The spinless Salpeter equation for a particle of mass 5 in a potential that changes its power

In the continuum in three dimensions (ħ = c = 1), H = √(p² + 25) + V(r), with V = 30r√(1 + r). Bound the lowest level E for ℓ = 0, 1 and 2. Gaps are relative to the kinetic energy, without the rest mass.

Bounds are rounded outwards (lower ones down, upper ones up). Gaps and other percentages come from the printed numbers.

Two local substitutes for the root give lower bounds. One is Herbst's inequality, which in the sector ℓ is |p| ≥ C/r with C = 2Γ(ℓ/2 + 1)²/Γ(ℓ/2 + ½)². It's applied after √(p² + 25) ≥ s|p| + 5√(1 − s²) for any s in [0, 1]. The other uses that the square root is operator monotone: for any φ(r), 25 + p² ≥ M = 25 + φ′ + (2ℓ + 2)φ/r − φ², so H ≥ V + √M if M ≥ 0. From above, the root lies below each tangent (25 + p² + μ²)/(2μ), which gives a Schrödinger operator, and Ritz's method can take it exactly in momentum space. All bounds are proved in interval arithmetic. Brackets show the gap to the best bound on the other side.

For ℓ = 0, where the kinetic energy is about 4.08 (uncertified):
- With C = 2/π and s = 0.74, V + 0.74C/r ≥ 7.735, with its minimum at r ≈ 0.12, and the mass adds about 3.363, so E ≥ 11.09 (88%).
- φ = 2.3r/(0.04 + r²) gives M = 25 + 6.9/(0.04 + r²) − 9.89r²/(0.04 + r²)² and E ≥ 13.55 (28%), tightest at r ≈ 0.18.
- φ = 1.32r/(0.04 + r²) + 25r e^(−2r) gives M = 25 + 3.96/(0.04 + r²) − 4.3824r²/(0.04 + r²)² + 75e^(−2r) − 50r e^(−2r) − 66r²e^(−2r)/(0.04 + r²) − 625r²e^(−4r) and E ≥ 14.10 (15%), tightest at r ≈ 0 and 0.18.
- The best φ solves a Klein–Gordon problem: a validated node count shows 25 + p² ≥ max(14.46 − V, 0)², so E ≥ 14.46 (5.8%).
- The nonrelativistic tangent μ = 5 adds 5 to the level of p²/10 + V, at most 11.323, so E ≤ 16.33 (46%).
- The tangent μ = 9.2 adds about 5.959 to the level of p²/18.4 + V, at most 9.127, so E ≤ 15.09 (15%).
- The radial function e^(−8.8r) has ⟨V⟩ ≈ 5.659 and ⟨p²⟩ = 77.44, so Jensen's inequality would put its kinetic term below 10.122. Its momentum density, ∝ p²/(p² + 77.44)⁴, gives about 9.279, so E ≤ 14.94 (12%).
- Polynomials of 4, 6 and 8 terms times e^(−20r) give E ≤ 14.7001, 14.6961 and 14.6960 (1.1 s).
So 14.46 ≤ E ≤ 14.6960, a gap of 5.8%. The last Ritz step gained under 0.1% of that.

For ℓ = 1, where the kinetic energy is about 6.02 (uncertified):
- With C = π/2 and s = 0.86, V + 0.86C/r ≥ 13.322, with its minimum at r ≈ 0.20, and the mass adds about 2.551, so E ≥ 15.87 (48%).
- φ = 3r/(0.04 + r²) gives M = 25 + 15/(0.04 + r²) − 15r²/(0.04 + r²)² and E ≥ 17.37 (24%), tightest at r ≈ 0.23.
- φ = 1.42r/(0.04 + r²) + 6.59r/(0.25 + r²) gives M = 25 + 7.1/(0.04 + r²) + 32.95/(0.25 + r²) − 4.8564r²/(0.04 + r²)² − 18.7156r²/((0.04 + r²)(0.25 + r²)) − 56.6081r²/(0.25 + r²)² and E ≥ 18.26 (8.8%), tightest at r ≈ 0 and 0.23.
- The best φ gives E ≥ 18.63 (2.6%).
- The nonrelativistic tangent μ = 5 adds 5 to the level of p²/10 + V, at most 16.634, so E ≤ 21.64 (50%).
- The tangent μ = 11.1 adds about 6.676 to the level of p²/22.2 + V, at most 12.503, so E ≤ 19.18 (9.1%).
- The radial function r e^(−11r) has ⟨V⟩ ≈ 7.685 and ⟨p²⟩ = 121, so Jensen's inequality would put its kinetic term below 12.084. Its momentum density, ∝ p⁴/(p² + 121)⁶, gives about 11.319, so E ≤ 19.01 (6.3%).
- Polynomials of 4, 6 and 8 terms times r e^(−20r) give E ≤ 18.7891, 18.7889 and 18.7888 (1.1 s).
So 18.63 ≤ E ≤ 18.7888, a gap of 2.6%. The last Ritz step gained under 0.1% of that.

For ℓ = 2, where the kinetic energy is about 7.72 (uncertified):
- With C = 8/π and s = 0.9, V + 0.9C/r ≥ 17.552, with its minimum at r ≈ 0.25, and the mass adds about 2.179, so E ≥ 19.73 (33%).
- φ = 14/(1 + r) gives M = 25 + 84/(r(1 + r)) − 210/(1 + r)² and E ≥ 20.95 (17%), tightest at r ≈ 0.27.
- φ = 3/(1 + r) + 47.8r e^(−2r) gives M = 25 + 18/(r(1 + r)) − 12/(1 + r)² + 334.6e^(−2r) − 95.6r e^(−2r) − 286.8r e^(−2r)/(1 + r) − 2284.84r²e^(−4r) and E ≥ 21.64 (7.8%), tightest at r ≈ 0.24.
- The best φ gives E ≥ 22.13 (1.4%).
- The nonrelativistic tangent μ = 5 adds 5 to the level of p²/10 + V, at most 21.399, so E ≤ 26.40 (55%).
- The tangent μ = 12.8 adds about 7.377 to the level of p²/25.6 + V, at most 15.239, so E ≤ 22.62 (6.3%).
- The radial function r² e^(−13r) has ⟨V⟩ ≈ 9.229 and ⟨p²⟩ = 169, so Jensen's inequality would put its kinetic term below 13.929. Its momentum density, ∝ p⁶/(p² + 169)⁸, gives about 13.216, so E ≤ 22.45 (4.1%).
- Polynomials of 4, 6 and 8 terms times r² e^(−20r) give E ≤ 22.2409, 22.2402 and 22.2401 (1.1 s).
So 22.13 ≤ E ≤ 22.2401, a gap of 1.4%. The last Ritz step gained under 0.1% of that.

The step from ℓ = 0 to ℓ = 1 is therefore between 3.93 and 4.33.